Anticommutation bounds for the Ising–Dzyaloshinskii–Moriya model on a pair of butterflies sharing a wing tip

With Pauli matrices X, Y, Z on 7 sites, H is the sum of
2ZᵢZⱼ + XᵢYⱼ − YᵢXⱼ on i–j = 1–2, 1–3, 1–4, 2–3, 2–4, 4–5, 4–6, 5–6, 5–7, 6–7
Bound its lowest eigenvalue E₀.

Bounds, including those on the stars' eigenvalues, are rounded outwards (lower ones down, upper ones up). Percentages come from the printed bounds.

The 30 terms alone give E₀ ≥ −10×2 − 20×1 = −40. If strings P anticommute in pairs, (Σ cP)² = Σ c². Split H into such groups, and add up their minima:
  2Z₁Z₂ + X₁Y₃ − Y₂X₃ ≥ −√6
  X₁Y₂ + 2Z₁Z₃ + X₂Y₃ ≥ −√6
  −Y₁X₂ + 2Z₂Z₃ − Y₂X₄ ≥ −√6
  −Y₁X₃ + 2Z₁Z₄ ≥ −√5
  X₁Y₄ + X₄Y₅ + 2Z₄Z₆ ≥ −√6
  −Y₁X₄ + X₂Y₄ + 2Z₄Z₅ ≥ −√6
  2Z₂Z₄ − Y₄X₅ + X₄Y₆ ≥ −√6
  −Y₄X₆ + 2Z₅Z₆ − Y₆X₇ ≥ −√6
  X₅Y₆ + 2Z₅Z₇ + X₆Y₇ ≥ −√6
  −Y₅X₆ + X₅Y₇ + 2Z₆Z₇ ≥ −√6
  −Y₅X₇ ≥ −1
So E₀ ≥ −9×√6 − √5 − 1 ≥ −25.282.

Halving some terms between two groups does better:
  Z₁Z₂ + 0.5X₁Y₃ − 0.5Y₂X₃ ≥ −√1.5
  Z₁Z₂ − 0.5Y₁X₃ + 0.5X₂Y₃ ≥ −√1.5
  0.5X₁Y₂ + Z₁Z₃ + 0.5X₂Y₃ ≥ −√1.5
  0.5X₁Y₂ − 0.5Y₁X₃ + Z₂Z₃ ≥ −√1.5
  −0.5Y₁X₂ + Z₁Z₃ − 0.5Y₂X₃ ≥ −√1.5
  −0.5Y₁X₂ + 0.5X₁Y₃ + Z₂Z₃ ≥ −√1.5
  2Z₁Z₄ − Y₄X₅ + X₄Y₆ ≥ −√6
  X₁Y₄ − Y₂X₄ + 2Z₄Z₅ ≥ −√6
  −Y₁X₄ + 2Z₂Z₄ − Y₄X₆ ≥ −√6
  X₂Y₄ + X₄Y₅ + 2Z₄Z₆ ≥ −√6
  Z₅Z₆ + 0.5X₅Y₇ − 0.5Y₆X₇ ≥ −√1.5
  Z₅Z₆ − 0.5Y₅X₇ + 0.5X₆Y₇ ≥ −√1.5
  0.5X₅Y₆ + Z₅Z₇ + 0.5X₆Y₇ ≥ −√1.5
  0.5X₅Y₆ − 0.5Y₅X₇ + Z₆Z₇ ≥ −√1.5
  −0.5Y₅X₆ + Z₅Z₇ − 0.5Y₆X₇ ≥ −√1.5
  −0.5Y₅X₆ + 0.5X₅Y₇ + Z₆Z₇ ≥ −√1.5
So E₀ ≥ −12×√1.5 − 4×√6 ≥ −24.495.

Or split H into stars, each with half of each of one site's bonds. Their lowest eigenvalues are at least −3.646 for {1,2,5,6}, −2.733 for {3,7} and −4.606 for {4}, so E₀ ≥ −24.656.

From above, take a stabilizer state with Z₁Z₃ = X₁Y₃ = Z₄Z₆ = X₄Y₆ = Z₅Z₇ = X₅Y₇ = −1. Then Y₁X₃ = Z₁Z₃·X₁Y₃ = +1, Y₄X₆ = Z₄Z₆·X₄Y₆ = +1 and Y₅X₇ = Z₅Z₇·X₅Y₇ = +1. The other 21 terms average 0, as each anticommutes with one of these (Z₁Z₂ with X₁Y₃, X₁Y₂ with Z₁Z₃, Y₁X₂ with Z₁Z₃, Z₁Z₄ with X₁Y₃, X₁Y₄ with Z₁Z₃, Y₁X₄ with Z₁Z₃, Z₂Z₃ with X₁Y₃, X₂Y₃ with Z₁Z₃, …). So E₀ ≤ −3×2 − 6×1 = −12.

Diagonalization certifies −17.40970 ≤ E₀ ≤ −17.40969. Relative to that upper bound, the groups are 41% off, the stars 42% and the stabilizer state 31%. A moment bound minimizes ⟨H⟩ requiring only ⟨O†O⟩ ≥ 0, for O in the span of 1 and:
  the 21 single Paulis (105 moments after symmetry): E₀ ≥ −29.615, 70% off
  the 30 terms, knowing only which anticommute (Lovász): E₀ ≥ −24.115, 39% off
  the terms, with their true products (287 moments): E₀ ≥ −18.525, 6.4% off
  + all strings on a site or bond (1048 moments, 0.5 s): E₀ ≥ −17.747, 1.9% off
  + products of touching terms (2158 moments, 5 s): E₀ ≥ −17.421, 0.065% off
  + products of any two terms (3465 moments, 25 s): E₀ ≥ −17.40970, <0.001% off

Uncertified means of each type of term:
term | Lovász | last relaxation | a ground state
ZZ | −0.830 | −0.395 | −0.395
XY | −0.376 | −0.476 | −0.476
YX | 0.376 | 0.476 | 0.476